One electron on the bare nuclei of C₃H₇NS (SMILES CN/C=C\S)

The 12 nuclei of C₃H₇NS are fixed by this idealized Z-matrix, in bohr and degrees:
C1
N2 C1 2.75
C3 N2 2.6 C1 125
C4 C3 2.55 N2 128 C1 −160
S5 C4 3.25 C3 123 N2 0
H6 C1 2.05 N2 111 C3 70
H7 C1 2.05 N2 111 C3 −50
H8 C1 2.05 N2 110 C3 −170
H9 N2 1.95 C1 116 H6 −80
H10 C3 2.05 N2 113 C1 20
H11 C4 2.05 C3 119 N2 180
H12 S5 2.55 C4 98 C3 180
One nonrelativistic electron in ℝ³ has H = −½Δ − Σ Zᵢ/rᵢ in atomic units. We enclose the deepest levels of this ion, C₃H₇NS⁴⁷⁺.

Bounds are rounded outwards (lower ones down, upper ones up). Percentages come from the printed numbers.

Near a nucleus Z, the other 11 attract by Φ + U₁ + U₂ + …, where the multipole Uₗ has the angular mean square (Mₗrˡ)²/(2l+1), so M₁ is the field. Its 1s level should be near e = −Z²/2 − Φ. Distances are shown rounded, but all sums use them unrounded.
S5: Φ = 6/8.63 + 7/5.96 + 6/5.11 + 6/3.25 + 1/9.22 + 1/9.83 + 1/9.53 + 1/5.09 + 1/6.98 + 1/4.58 + 1/2.55 ≈ 6.156, so e ≈ −134.156. The fields, 0.57 from C4, 0.23 from C3, 0.20 from N2, 0.15 from H12 and 7 more, combine to M₁ = 1.05; M₂ = 0.227 and M₃ = 0.067.

Cutting space into disjoint balls and their exterior, with Neumann conditions, lowers every level. For a nucleus alone in a ball of radius d, the slopes of hydrogen's regular s and p solutions at Zd give floors, in units of Z²: S (d = 1) has its first two levels above −0.501×256 and −0.126×256; N (d = 0.7) has no level under −0.508×49; C (d = 0.7) has no level under −0.522×36; H (d = 0.6) has no level under −2.557. In S5's ball the others attract by at most Σ Z/(distance − 1) ≈ 6/7.63 + 7/4.96 + 6/4.11 + 6/2.25 + 1/8.22 + 1/8.83 + 1/8.53 + 1/4.09 + 1/5.98 + 1/3.58 + 1/1.55, which rounds up to 8.1. The exterior's potential is harmonic, so it is lowest on some ball's surface. For each ball, here are that attraction, the floors under its first two levels, and the floor under the potential on its surface.
ball | others | first | second | surface
C1 | 10.9 | −29.7 | – | −19.5
N2 | 13.0 | −37.9 | – | −23.0
C3, C4 | 14.2 | −33.0 | – | −22.8
S5 | 8.1 | −136.4 | −40.4 | −24.1
H9 (the worst H) | 15.0 | −17.6 | – | −16.7
So at most one level lies under ρ = −40.4, set by S5's second level, and the ground energy is at least −136.4, against −1152 for the united atom. The balls tried give no ρ a full hartree above the 1s levels of C and N, so those aren't enclosed.

With that count, Temple's lower bound lies about σ²/(−40.4 − e) under the energy of a trial function with variance σ². A plain 1s has σ² ≈ M₁²/Z² + 9M₂²/2Z⁴ + 45M₃²/Z⁶. The factor 1 + Σ Uₗ(1/(lZ²) + r/((l+1)Z)), over l ≤ L, cancels those multipoles and gains about 9M₁²/4Z⁴ + 15M₂²/2Z⁶ + 525M₃²/8Z⁸.
S5: σ² ≈ 1.05²/256 + 0.227²/14564 + 0.067²/372827 ≈ 0.0043, and with every remainder bounded it is at most 0.0043, costing 0.0043/93.8 = 4.6×10⁻⁵. Polarizing gains 3.8×10⁻⁵ + 2.3×10⁻⁸ + 6.9×10⁻¹¹, and leaves σ² ≤ 3.8×10⁻⁶, 2.4×10⁻⁸, 1.1×10⁻⁸ for L = 1, 2, 3.

Temple's and Ritz's bounds take 0.1 s of interval arithmetic. The table has the level's enclosure without polarization, its widths before rounding as L grows, and the best enclosure.
level | near | L=0 | widths at L=1, 2, 3 | best | width/Φ
1 | S5 | [−134.156009, −134.155962] | 4×10⁻⁸, 2×10⁻¹⁰, 1×10⁻¹⁰ | [−134.156000487, −134.156000486] | 2×10⁻⁸%

To more digits S5's e is in [−134.1559628, −134.1559627], so level 1 lies between 3.76×10⁻⁵ and 3.78×10⁻⁵ below it. The balls' −136.4 was 1.7% too low.